Cutting an acyclic C₁₄H₁₆ non-Kekulé diradical into fragments: lower bounds in the Hubbard model

The molecule is C₁₄H₁₆, with the SMILES [CH2]C=C(C=C)C=C(C([CH2])=C)C(=C)C=C. Its 14 carbons, numbered in that order, have one π orbital each, and the 13 bonds are 1–2–3–4–5, 6–7–8–9, 11–12, 13–14, 3–6, 7–11, 8–10 and 11–13. The Hamiltonian is H = −t Σ hᵢⱼ + U Σ nᵢ↑nᵢ↓, where hᵢⱼ = Σσ (c†ᵢσ cⱼσ + h.c.) hops along a bond. Here t = 1 and U = 4, so energies are in units of t.

We bound E₀, the lowest energy of this finite lattice model with 14 π electrons, using interacting pieces of at most six atoms.

Bounds are rounded outwards (lower ones down, upper ones up). Gaps and percentages come from the printed numbers.

From above, the best determinant found, with Sᶻ = 1, gives −6.016 and a matrix-product state of bond dimension 200 gives E₀ ≤ −7.396, with a hopping energy of −12.5. For a lower bound, put xᵢ = nᵢ − 1 and qᵢ = xᵢ²/2. Since Σxᵢ = 0, the on-site terms equal 4Σqᵢ. If H is cut into pieces, E₀ is at least the sum of their lowest eigenvalues, each taken over all electron numbers N and spins S (Anderson's bound).

Start with the stars (an atom and its neighbours). A piece that lies inside a larger one is dropped. Each term is shared equally among those of the eight pieces that contain it. Like pieces share a row.

piece | how many | N, S | energy ≥
−h₁₂ − (1/2)h₂₃ + 4q₁ + 2q₂ + q₃ | 2 | 3, 1/2 | −1.16186
−(1/2)(h₂₃ + h₃₄ + h₃₆) + 2(q₂ + q₄) + q₃ + (4/3)q₆ | 1 | 4, 1 | −0.99642
−(1/2)(h₃₆ + h₆₇) + q₃ + q₇ + (4/3)q₆ | 1 | 3, 1/2 | −0.85571
−(1/2)(h₆₇ + h₇₈ + h₇,₁₁) + (4/3)(q₆ + q₁₁) + q₇ + 2q₈ | 1 | 4, 1 | −1.04253
−(1/2)h₇₈ − (h₈₉ + h₈,₁₀) + q₇ + 2q₈ + 4(q₉ + q₁₀) | 1 | 4, 1 | −1.62949
−(1/2)(h₇,₁₁ + h₁₁,₁₃) − h₁₁,₁₂ + q₇ + (4/3)q₁₁ + 4q₁₂ + 2q₁₃ | 1 | 4, 1 | −1.39791
−(1/2)h₁₁,₁₃ − h₁₃,₁₄ + (4/3)q₁₁ + 2q₁₃ + 4q₁₄ | 1 | 3, 1/2 | −1.14785

So E₀ ≥ −2×1.16186 − 0.99642 − 0.85571 − 1.04253 − 1.62949 − 1.39791 − 1.14785 = −9.39363. The pieces' ground states disagree: ⟨h₇,₁₁⟩ is 0.83 in {7, 11, 12, 13} but 1.10 in {6, 7, 8, 11} (the symmetry-averaged trial state has 0.72), and ⟨q₇⟩ is 0.040 in {7, 8, 9, 10} but 0.168 in {6, 7, 8, 11} (the trial state has 0.115). Moving a little of a term to the piece where it contributes the higher energy raises the sum.

The next table tunes the shares, then adds a free-electron piece that spans the whole graph (its minimum is −Σ|one-electron levels|), and then lets overlapping pieces trade terms Sᵢ·Sⱼ, xᵢxⱼ and longer hops that cancel in the sum.

pieces | how many | atoms in each | equal | tuned | free piece | trades | gap/hopping energy | seconds
bonds | 13 | 2 | −15.761 | −15.530 | −12.347 | −12.347 | 40% | 1.8
stars | 8 | 3–4 | −9.394 | −8.175 | −8.175 | −8.146 | 6.0% | 2.9
connected triples | 16 | 3 | −10.764 | −9.481 | −9.432 | −9.354 | 16% | 5.0
connected sets of four | 22 | 4 | −10.698 | −8.167 | −8.167 | −8.047 | 5.2% | 14
bonds with all their neighbours | 7 | 5–6 | −9.457 | −7.910 | −7.910 | −7.814 | 3.3% | 20

For the bonds with all their neighbours, the three steps remove 75%, 0% and 5% of the equal shares' gap.

Here is a whole certificate on the bonds with all their neighbours, with the shares from the column “tuned” rounded. Copies are images under the symmetries of H. A piece's slack is its mean in the symmetry-averaged trial state less its bound.

piece | copies | N, S | energy ≥ | slack
−h₁₂ − 0.79h₂₃ − 0.18h₃₄ − 0.25h₃₆ + 4q₁ + 4.02q₂ + 1.7q₃ − 0.03q₄ + 0.24q₆ | 2 | 5, 1/2 | −1.405 | 0.085
−0.03(h₂₃ + h₃₄) − 0.11h₃₆ − 0.07h₆₇ + 0.01(q₂ + q₄) + 0.27q₃ + 0.52q₆ + 0.06q₇ | 1 | 5, 1/2 | −0.155 | 0.031
−0.39h₃₆ − 0.61h₆₇ − 0.13h₇₈ − 0.17h₇,₁₁ + 0.33q₃ + 2.92q₆ + 1.67q₇ − 0.02q₈ + 0.11q₁₁ | 1 | 4, 0 or 6, 0 | −0.808 | 0.169
−0.3h₆₇ − 0.86h₇₈ − 0.24h₇,₁₁ − (h₈₉ + h₈,₁₀) + 0.07q₆ + 2.3q₇ + 4.02q₈ + 4(q₉ + q₁₀) − 0.03q₁₁ | 1 | 6, 0 | −1.912 | 0.101
−0.02(h₆₇ + h₁₁,₁₃) − 0.01h₇₈ − 0.04(h₇,₁₁ + h₁₁,₁₂) + 0.01q₆ + 0.12q₇ + 0.15q₁₁ + 0.16q₁₂ | 1 | 6, 0 | −0.081 | 0.009
−0.55h₇,₁₁ − 0.96h₁₁,₁₂ − 0.98h₁₁,₁₃ − h₁₃,₁₄ − 0.15q₇ + 3.77q₁₁ + 3.84q₁₂ + 4(q₁₃ + q₁₄) | 1 | 5, 1/2 | −2.149 | 0.038

So E₀ ≥ −2×1.405 − 0.155 − 0.808 − 1.912 − 0.081 − 2.149 = −7.915. The slacks of all copies add up to 0.518, which is this certificate's gap up to rounding, and 33% of that lies in the piece on {1, 2, 3, 4, 6} and its image. The best entry in the table of all the cuts gives −7.814 ≤ E₀ ≤ −7.396.